A rotating quantum dot: 7 electrons (6 up, 1 down) with angular momentum 17 at coupling 2

In the 2D continuum and in oscillator units, 7 electrons (6 up, 1 down) have H = Σ (pᵢ² + rᵢ²)/2 + Σ 2/rᵢⱼ, with 21 pairs. Bound the lowest energy E with total angular momentum 17.

Final and intermediate bounds are rounded outwards (lower ones down, upper ones up), with their coefficients rounded in the safe direction. Gaps come from the printed bounds.

1. No repulsion. Angular momentum 17 takes at least 17 quanta, so E ≥ 17 + 7 = 24.

2. A tangent. 1/r is convex in r², so 1/r ≥ 3/(2d) − r²/(2d³) for any d > 0, which leaves a solvable oscillator. The sum of rᵢⱼ² is the particle number times the sum of squared distances from the centre of mass, so only the relative modes soften, to a frequency Ω. Here Ω² = 1 − 14/d³ and the constant is 63/d. The 17 quanta cost 1 each in the centre of mass and Ω < 1 otherwise, so with zero-point motion the oscillators give at least 1 + 23Ω. At and near the optimized d:
d = 2.9: Ω = √(1 − 14/2.9³) ≥ 0.6526 and E ≥ 1 + 23·0.6526 + 63/2.9 ≥ 37.733
d = 3.2: Ω = √(1 − 14/3.2³) ≥ 0.7568 and E ≥ 1 + 23·0.7568 + 63/3.2 ≥ 38.093
d = 4: Ω = √(1 − 14/4³) ≥ 0.8838 and E ≥ 1 + 23·0.8838 + 63/4 ≥ 37.077

3. A determinant. Fill the unit oscillator's orbitals, labelled by right and left circular quanta: (0,0) (1,0) (2,0) (3,0) (4,0) (5,0) for spin up; (2,0) for spin down. The pair distribution follows from the form factors ⟨a|e^(ik·r)|b⟩, quoted without e^(−x/2), where x = k²/2. Each mode contributes the Laguerre polynomial Lₙ(y) on the diagonal, and the squared modulus (m!/n!)y^(n−m)[Lₘ^(n−m)(y)]² between m < n quanta, with y = x/2.
The diagonal form factors sum to 7 − 17x/2 + 21x²/8 − 5x³/16 + x⁴/64 − x⁵/3840, whose square is 49 − 119x + 109x² − 49x³ + 795x⁴/64 − 3667x⁵/1920 + 707x⁶/3840 − 57x⁷/5120 + 5x⁸/12288 − x⁹/122880 + x¹⁰/14745600.
Exchange removes the sum of all squared moduli, 6 + 15x²/4 − 5x³/2 + 35x⁴/32 − 17x⁵/64 + 151x⁶/3840 − 9x⁷/2560 + 23x⁸/122880 − x⁹/184320 + x¹⁰/14745600 (spin up) and 1 − 2x + 5x²/4 − x³/4 + x⁴/64 (spin down).
Halving the rest, Σ⟨e^(ik·rᵢⱼ)⟩ = (21 − 117x/2 + 52x² − 185x³/8 + 181x⁴/32 − 3157x⁵/3840 + 139x⁶/1920 − 39x⁷/10240 + 9x⁸/81920 − x⁹/737280)e^(−x). By Fourier transformation, xʲe^(−x) adds to ⟨rˢ⟩ the Gaussian's value times (−s/2)(1 − s/2)…(j − 1 − s/2).
In Σ⟨1/rᵢⱼ⟩ the powers of x count as 1, 1/2, 3/4, 15/8, … times √(π/2), which gives (21 − 117/4 + 39 − 2775/64 + 19005/512 − 198891/8192 + 96327/8192 − 1054053/262144 + 3648645/4194304 − 765765/8388608)·√(π/2) ≤ 10.964.
Its centre of mass isn't in the ground state, so the determinant is kept whole, with the oscillator energy 24, half of it kinetic.

4. The upper bound. Stretching that state by t gives ⟨H⟩ ≤ 12/t² + 12t² + 21.928/t. At t = 1.2, E ≤ 43.887.

Result: 38.093 ≤ E ≤ 43.887. The gap is 29.1% of the trial energy's rise above step 1, 19.887.

The single tangent and the same determinant at other couplings, with gaps relative to the upper bound's rise above 24:
Coupling 0.4: 26.9852 ≤ 1 + 23·√(1 − 2.8/2.86³) + 12.6/2.86 ≤ E ≤ 12(1.045² + 1/1.045²) + 4.3856/1.045 ≤ 28.2899, a gap of 30.4%
Coupling 1.2: 32.689 ≤ 1 + 23·√(1 − 8.4/3³) + 37.8/3 ≤ E ≤ 12(1.13² + 1/1.13²) + 13.1568/1.13 ≤ 36.364, a gap of 29.7%
Coupling 3: 44.489 ≤ 1 + 23·√(1 − 21/3.4³) + 94.5/3.4 ≤ E ≤ 12(1.3² + 1/1.3²) + 32.892/1.3 ≤ 52.683, a gap of 28.6%
Coupling 5: 56.35 ≤ 1 + 23·√(1 − 35/3.7³) + 157.5/3.7 ≤ E ≤ 12(1.44² + 1/1.44²) + 54.82/1.44 ≤ 68.74, a gap of 27.7%
Coupling 10: 82.30 ≤ 1 + 23·√(1 − 70/4.4³) + 315/4.4 ≤ E ≤ 12(1.73² + 1/1.73²) + 109.64/1.73 ≤ 103.31, a gap of 26.5%

Second case. 7 electrons (5 up, 2 down) have H = Σ (pᵢ² + rᵢ²)/2 + Σ 2/rᵢⱼ, with 21 pairs.

1. No repulsion. As in the last case.

2. A tangent. As in the last case.

3. A determinant. Fill the unit oscillator's orbitals, labelled by right and left circular quanta: (0,0) (1,0) (2,0) (3,0) (4,0) for spin up; (3,0) (4,0) for spin down. The squared form factors between different orbitals are x/2 for (0,0)(1,0); x²/8 for (0,0)(2,0); x³/48 for (0,0)(3,0); x⁴/384 for (0,0)(4,0); x − x²/2 + x³/16 for (1,0)(2,0); 3x²/8 − x³/8 + x⁴/96 for (1,0)(3,0); x³/12 − x⁴/48 + x⁵/768 for (1,0)(4,0); 3x/2 − 3x²/2 + x³/2 − x⁴/16 + x⁵/384 for (2,0)(3,0); 3x²/4 − x³/2 + 11x⁴/96 − x⁵/96 + x⁶/3072 for (2,0)(4,0); 2x − 3x² + 13x³/8 − 19x⁴/48 + 3x⁵/64 − x⁶/384 + x⁷/18432 for (3,0)(4,0).
The diagonal form factors sum to 7 − 17x/2 + 19x²/8 − 5x³/24 + x⁴/192, whose square is 49 − 119x + 211x²/2 − 1039x³/24 + 1777x⁴/192 − 69x⁵/64 + 157x⁶/2304 − 5x⁷/2304 + x⁸/36864.
Exchange removes the sum of all squared moduli, 5 + 5x²/2 − 5x³/4 + 5x⁴/12 − 9x⁵/128 + 31x⁶/4608 − x⁷/3072 + x⁸/147456 (spin up) and 2 − 3x + 5x²/2 − 13x³/12 + 5x⁴/16 − 11x⁵/192 + 7x⁶/1152 − x⁷/3072 + x⁸/147456 (spin down).
Halving the rest, Σ⟨e^(ik·rᵢⱼ)⟩ = (21 − 58x + 201x²/4 − 983x³/48 + 1637x⁴/384 − 365x⁵/768 + 85x⁶/3072 − 7x⁷/9216 + x⁸/147456)e^(−x).
In Σ⟨1/rᵢⱼ⟩ the powers of x count as 1, 1/2, 3/4, 15/8, … times √(π/2), which gives (21 − 29 + 603/16 − 4915/128 + 57295/2048 − 114975/8192 + 294525/65536 − 105105/131072 + 225225/4194304)·√(π/2) ≤ 11.250.
Its centre of mass isn't in the ground state, so the determinant is kept whole, with the oscillator energy 24, half of it kinetic.

4. The upper bound. Stretching that state by t gives ⟨H⟩ ≤ 12/t² + 12t² + 22.5/t. At t = 1.21, E ≤ 44.361.

Result: 38.093 ≤ E ≤ 44.361. The gap is 30.8% of the trial energy's rise above step 1, 20.361.

The single tangent and the same determinant at other couplings, with gaps relative to the upper bound's rise above 24:
Coupling 0.4: 26.9852 ≤ 1 + 23·√(1 − 2.8/2.86³) + 12.6/2.86 ≤ E ≤ 12(1.05² + 1/1.05²) + 4.5/1.05 ≤ 28.4001, a gap of 32.2%
Coupling 1.2: 32.689 ≤ 1 + 23·√(1 − 8.4/3³) + 37.8/3 ≤ E ≤ 12(1.13² + 1/1.13²) + 13.5/1.13 ≤ 36.668, a gap of 31.4%
Coupling 3: 44.489 ≤ 1 + 23·√(1 − 21/3.4³) + 94.5/3.4 ≤ E ≤ 12(1.3² + 1/1.3²) + 33.75/1.3 ≤ 53.343, a gap of 30.2%
Coupling 5: 56.35 ≤ 1 + 23·√(1 − 35/3.7³) + 157.5/3.7 ≤ E ≤ 12(1.45² + 1/1.45²) + 56.25/1.45 ≤ 69.74, a gap of 29.3%
Coupling 10: 82.30 ≤ 1 + 23·√(1 − 70/4.4³) + 315/4.4 ≤ E ≤ 12(1.74² + 1/1.74²) + 112.5/1.74 ≤ 104.95, a gap of 28.0%

Those upper bounds use this case's own determinant. H doesn't involve spin, so every level of the more polarized first case also occurs here, and its upper bounds carry over. At coupling 2 that improves 44.361 to E ≤ 43.887.